Randomly cut springs in a harmonic edge-centred honeycomb lattice: the zero-point energy

Atoms of mass 1 (A) and 4 (B) on the infinite edge-centred honeycomb lattice (A sites at the corners of hexagons and B sites on their edges) have one displacement x each. An A site (2/5 of all) has 3 neighbours, and a B site has 2 neighbours. A bond costs ½K(x_i − x_j)², with K = 1. Independently, with probability 3/4, each bond is removed.
Bound the quantum ground-state energy per atom, e, with ħ = 1.

Bounds and ranges, including those in percent, are rounded outwards (lower ends down, upper ends up). Gaps and other percentages come from the printed bounds.

Let ξ = 1 or 0 be the factor on a bond's stiffness, so that ξ_k = ⟨ξᵏ⟩ = 1/4 for every k ≥ 1. With D the force-constant matrix in mass-weighted coordinates, e = ½ tr √D per atom. This is 0.523206 to 0.523235 if every ξ = 1, and 0 if every ξ = 0. It is jointly concave in the ξ's and, as a trace norm, jointly convex in their square roots. By Jensen's inequality, the uniform crystal with ξ = 1/4 gives e ≤ 0.262, and that with ξ = 1/16 = ⟨√ξ⟩² gives e ≥ 0.130. The latter is also the energy of two pure domains, up to rounding.

At most μ₀ = 0.3 mode per atom can have ω > 0. The moments μ_k = tr Dᵏ per atom are sums over closed walks on the springs. Staying on one has the weight K(1/m_i + 1/m_j), and stepping to another at the same atom ±K/m. Using one bond j times brings a factor ξ_j:
μ₁ = (3/2)ξ₁ = 3/8
μ₂ = (15/8)ξ₂ + 2.475ξ₁² = 0.6234375
μ₃ = (75/32)ξ₃ + (297/32)ξ₁ξ₂ + 2.4ξ₁³ = 3081/2560
μ₄ = (375/128)ξ₄ + (495/32)ξ₁ξ₃ + 10.1390625ξ₂² + 17.4ξ₁²ξ₂ = 26673/10240

Now 2e sums ω over the modes, and μ_k sums ω²ᵏ. By Hölder's inequality, e ≤ ½√(μ₀μ₁) ≤ 0.1678 and e ≥ ½√(μ₁³/μ₂) ≥ 0.1454. Polynomials that are nonnegative for ω ≥ 0 and have no odd power beyond ω, summed over the modes, do better:
(ω − 1)²(ω − 1.5)²(ω² + 5ω + 7.75) = ω⁶ − 8ω⁴ + 36.4375ω² − 46.875ω + 17.4375 ≥ 0, so 93.75e ≤ 17.4375μ₀ + 36.4375μ₁ − 8μ₂ + μ₃, or e ≤ 0.1612.
ω(ω − 1)²(ω − 1.5)²(124ω³ + 620ω² + 1111ω + 750) = 124ω⁸ − 842ω⁶ + 2155.75ω⁴ − 3125.25ω² + 1687.5ω ≥ 0, so 3375e ≥ 3125.25μ₁ − 2155.75μ₂ + 842μ₃ − 124μ₄, or e ≥ 0.1535.

Such polynomials with n double roots need the moments up to μ_2n, and the best roots are Gauss nodes. The moments are exact, from an expansion in the fluctuations of ξ with the listed number of terms.
n | μ_2n/μ_(2n−1) | terms | e ≥ | e ≤ | gap/upper bound | seconds from n − 1 to n
2 | 2.16 | 79 | 0.1539 | 0.1608 | 4.3% | 0.001
3 | 2.55 | 300 | 0.15628 | 0.15924 | 1.9% | 0.002
4 | 2.82 | 1078 | 0.15861 | 0.15894 | 0.21% | 0.003
5 | 3.00 | 3740 | 0.158753 | 0.158906 | 0.096% | 0.008
6 | 3.12 | 12739 | 0.158795 | 0.158892 | 0.061% | 0.02
8 | 3.22 | 143517 | 0.158855 | 0.158883 | 0.018% | 0.4
10 | 3.25 | 1589636 | 0.158871 | 0.158881 | 0.0063% | 8
In all, 0.158871 ≤ e ≤ 0.158881.

The random mixture lies 21.45% to 21.47% above two pure domains. At other probabilities, with n = 9:
probability | μ₁ | μ₂ | e ≥ | e ≤ | excess over domains
0.1 | 1.35 | 3.69225 | 0.48580 | 0.48772 | 3.1% to 3.6%
0.25 | 1.125 | 2.7984375 | 0.42304 | 0.42491 | 7.8% to 8.3%
0.5 | 0.75 | 1.55625 | 0.30031 | 0.30064 | 14.7% to 15.0%
0.9 | 0.15 | 0.21225 | 0.065648 | 0.065650 | 25.46% to 25.48%